Bounds on the spin states of two spin-1/2 ions joined by a ligand at 95°

The cluster has four orbitals and six electrons, with model parameters in eV:
- ions A and B: orbital d₁ at ε = 1; U = 4
- ligand L: orbitals x and y at ε = −6; U = 4, J = 1.2
Each atom has Σ εᵢnᵢ + U Σ nᵢ↑nᵢ↓, plus Kanamori's (U − 5J/2)nᵢnⱼ − 2J Sᵢ·Sⱼ + J(c†ᵢ↑c†ᵢ↓cⱼ↓cⱼ↑ + h.c.) for each pair of its orbitals. The hopping −t Σσ (c†ᵢσ cⱼσ + h.c.) has t = 1.11 for A(d₁)–L(x); t = −1.11 for B(d₁)–L(x); t = 1.01 for A(d₁)–L(y) and B(d₁)–L(y); t = −0.1 for A(d₁)–B(d₁).

E(S) is this finite model's lowest energy with total spin S, measured from −10 eV, the rounded minimum without hopping. Which spin is lowest, and how much of the Hilbert space does a proof need?

Bounds are rounded outwards (lower ones down, upper ones up, after a tiny safety margin that can shift even round values). Differences and percentages come from the printed numbers.

Write n(s) for an atom with n electrons and spin s. The atomic multiplets used below are
- A and B: 0(0) at 0; 1(1/2) at 1; 2(0) at 6
- L: 2(1) at −11.6; 2(0) at −9.2 and −6.8; 3(1/2) at −12; 4(0) at −12

Sort the states of spin S into classes by the multiplet on each atom, merging classes that differ by a symmetry of the bond pattern. If a state's parts have lengths xₖ, then ⟨H⟩ ≥ Σ fₖxₖ² − 2Σ τₖₗxₖxₗ, where fₖ is class k's atomic energy and τₖₗ, for l < k, is the norm of the hopping between two classes. So this comparison matrix's lowest eigenvalue bounds E(S) from below. The matrix has five classes for S = 0 and three classes for S = 1. Hopping within a class lowers f by the amount shown.

class | A L B | f | τ to earlier rows, S = 0 | τ to earlier rows, S = 1 | x² at the bound, S = 1 | true weight
1 | 1(1/2) 4(0) 1(1/2) | 0 | – | – | 0.859 | 0.863
2 | 2(0) 4(0) 0(0) | 4 | 0.200 to 1 | no such state | – | –
3 | 2(0) 3(1/2) 1(1/2) | 5 | 2.12 to 1, 2.12 to 2, 0.100 within | 2.12 to 1, 0.100 within | 0.136 | 0.132
4 | 2(0) 2(1) 2(0) | 10.4 | no such state | 2.12 to 3 | 0.005 | 0.005
5 | 2(0) 2(0) 2(0) | 12.8 | 2.12 to 3 | no such state | – | –
6 | 2(0) 2(0) 2(0) | 15.2 | 2.12 to 3 | no such state | – | –

With their entries unrounded, the matrices' lowest eigenvalues are at least −1.0885 and −0.8432. Next, keep all states below a cut in f. Alone they give an upper bound. Keeping their coupling to the rest, whose own block is replaced by floors from its comparison matrix, gives a lower bound. For S = 1 the cuts keep 1 and 5 of 6 states. The last row is a verified diagonalization, and the others took 0.04 s in all.

method | E(0) | E(1)
classes by charge alone | ≥ −1.0448 | ≥ −0.8432
classes by multiplet | ≥ −1.0885 | ≥ −0.8432
cut at 1 eV | [−1.089, 0.001] | [−0.844, 0.001]
cut at 6 eV | [−0.8236, −0.7827] | [−0.8307, −0.7807]
all states | [−0.82360, −0.82359] | [−0.83061, −0.83060]

For S = 1 the multiplet bound misses the last row's upper end by 0.0126 eV, or 1.5% of |E(1)|, which measures the gain from hopping. Making the true state's couplings between classes all negative changes nothing, so the slack comes from its parts not attaining the norms and floors. Finer classes needn't help: for S = 0, splitting the charge classes by multiplet lowers the bound. The ground state is a triplet, and the singlet is 7.00 to 7.02 meV higher. Given its upper bound, the rows down to the cut at 6 eV already exclude the other spin shown. Comparing the bounds by multiplet with each other would wrongly favour S = 0.

With every hopping scaled, the bound by multiplet and a numerical eigenvector give these brackets.

factor | E(0) | E(1) | width/|E(1)|
0.25 | [−0.0593, −0.0564] | [−0.05626, −0.05600] | 0.46%
0.5 | [−0.250, −0.220] | [−0.2223, −0.2203] | 0.91%
1.5 | [−2.471, −1.695] | [−1.756, −1.723] | 1.9%
2 | [−4.172, −2.742] | [−2.860, −2.802] | 2.1%